A donor with three different masses

The masses along x, y and z are 1, 5/3 and 2.5. In effective atomic units H = ½p_x² + 0.3p_y² + 0.2p_z² − 1/r. Enclose E, the second level with odd parity under x → −x, odd parity under y → −y and even parity under z → −z, in the 3D continuum.

Bounds are rounded outwards (lower ones down, upper ones up). Gaps and percentages come from the printed numbers.

Lowering every inverse mass to 0.4 leaves a Coulomb level with n = 4, so E ≥ −1/(2·0.4·4²) ≥ −0.07813.

To prove E ≥ ε, show that H − ε has at most one negative eigenvalue. For a share t of the kinetic energy, write H − ε = [t(p² + λ²)/2 − 1/r] + W. The bracket is diagonal in the Sturmians, which are Coulomb functions with the common exponent λ and ⟨1/r⟩ = 1. Its entries are tλn − 1, with n = radial nodes + ℓ + 1, so only the first few are negative. W is a sum of squares ‖Xψ‖². Projecting each Xψ on a few Sturmians can only lower it, and leaves a finite matrix (Bazley–Fox).

Take t = 0.4, λ = 0.53 and ε = −0.05619, so that W = 0.3p_x² + 0.1p_y² + 0.00001. Drop the last term, which is positive. Let c₁ to c₅ be ψ's coefficients on (nℓ, abs(m)) = (3d, 2), (4d, 2), (5d, 2), (5g, 4), (5g, 2). The bracket is nonnegative on all others, and on these it gives
  −0.364c₁² − 0.152c₂² + 0.06c₃² + 0.06c₄² + 0.06c₅².
Projected on n ≤ 4, the term in p_x² adds
  0.19080(c₁ + (√6/12)c₂ − (√21/42)c₃ − (5/8)c₄ + (5√7/56)c₅)²
  + 0.11925(c₂ + (√14/7)c₃ + (√6/12)c₄ − (√42/84)c₅)²
  + 0.079500(c₃)²
  + 0.079500(c₄)²
  + 0.079500(c₅)².
The term in p_y² adds
  0.063600(c₁ + (√6/12)c₂ − (√21/42)c₃ + (5/8)c₄ + (5√7/56)c₅)²
  + 0.039750(c₂ + (√14/7)c₃ − (√6/12)c₄ − (√42/84)c₅)²
  + 0.026500(c₃)²
  + 0.026500(c₄)²
  + 0.026500(c₅)².
The sum has the diagonal −0.110, 0.0176, 0.214, 0.272, 0.181. Eliminating c₅ down to c₁ gives the pivots 0.181, 0.270, 0.213, −0.012, 0.140. With only one negative pivot, E ≥ −0.05619.

Now every square is projected on n ≤ N + 1 and ℓ ≤ max ℓ + 1. The upper bound is Rayleigh–Ritz's on n ≤ N, with its own λ, and both are checked in interval arithmetic.
N | max ℓ | functions | λ | t | lower | upper | gap/binding | seconds, given λ
4 | 3 | 2 | 0.45 | 0.4 | −0.0468 | −0.0419 | 0.11 | 0.04
5 | 4 | 5 | 0.45 | 0.39 | −0.0454 | −0.0425 | 0.066 | 0.05
7 | 6 | 14 | 0.5 | 0.35 | −0.04413 | −0.04390 | 0.0052 | 0.05
9 | 8 | 30 | 0.5 | 0.35 | −0.044028 | −0.0440039 | 5.5e-4 | 0.05
12 | 11 | 70 | 0.6 | 0.24 | −0.04401396 | −0.04401301 | 2.2e-5 | 0.06
16 | 12 | 154 | 0.6 | 0.24 | −0.044013452 | −0.044013357 | 2.2e-6 | 0.1
22 | 14 | 336 | 0.8 | 0.13 | −0.0440133677 | −0.0440133653 | 5.5e-8 | 0.3
The binding energy obeys 0.0440133653 ≤ −E ≤ 0.0440133677, and relative gaps use its lower end. The earlier lower bounds fall short of the best upper one by 78% (heaviest mass) and 28% (the worked projection).

At N = 12 and ε = −0.04401396, W = 0.38p_x² + 0.18p_y² + 0.08p_z² + 0.00081396. Without the term in p_x², the bound is −0.081; without p_y², the bound is −0.064; without p_z², the bound is −0.0476.

Keeping only the lowest angular momenta, at N = 12 and the same λ, with t searched afresh:
max ℓ | its weight in ψ at N = 22 (uncertified) | lower | upper
2 | 0.9564 | −0.0487 | −0.0420
4 | 0.0410 | −0.04424 | −0.04384
6 | 0.0024 | −0.0440223 | −0.044002
8 | 1.1e-4 | −0.04401427 | −0.04401253

The best Ritz function's moments (uncertified) are ⟨1/r⟩ ≈ 0.0880, ⟨x²⟩ ≈ 117, ⟨y²⟩ ≈ 100, ⟨z²⟩ ≈ 33.6, ⟨p_x²⟩ ≈ 0.0399, ⟨p_y²⟩ ≈ 0.0597 and ⟨p_z²⟩ ≈ 0.0308.

Other levels, bounded the same way:
sector | level | lower | upper | level − E ≥ | ≤
even in x, even in y, even in z | 1 | −0.788937 | −0.788837 | −0.744924 | −0.744823
even in x, even in y, odd in z | 1 | −0.234201 | −0.234199 | −0.190188 | −0.190185
even in x, odd in y, even in z | 1 | −0.200920 | −0.200899 | −0.156907 | −0.156885
odd in x, odd in y, even in z | 1 | −0.077162 | −0.077159 | −0.033149 | −0.033145

Varying the mass along z:
mass along z | binding at least | at most
0.75 | 0.037067 | 0.037068
1.75 | 0.041902 | 0.041903
2.5 | 0.044013 | 0.044014
3.5 | 0.046216 | 0.046217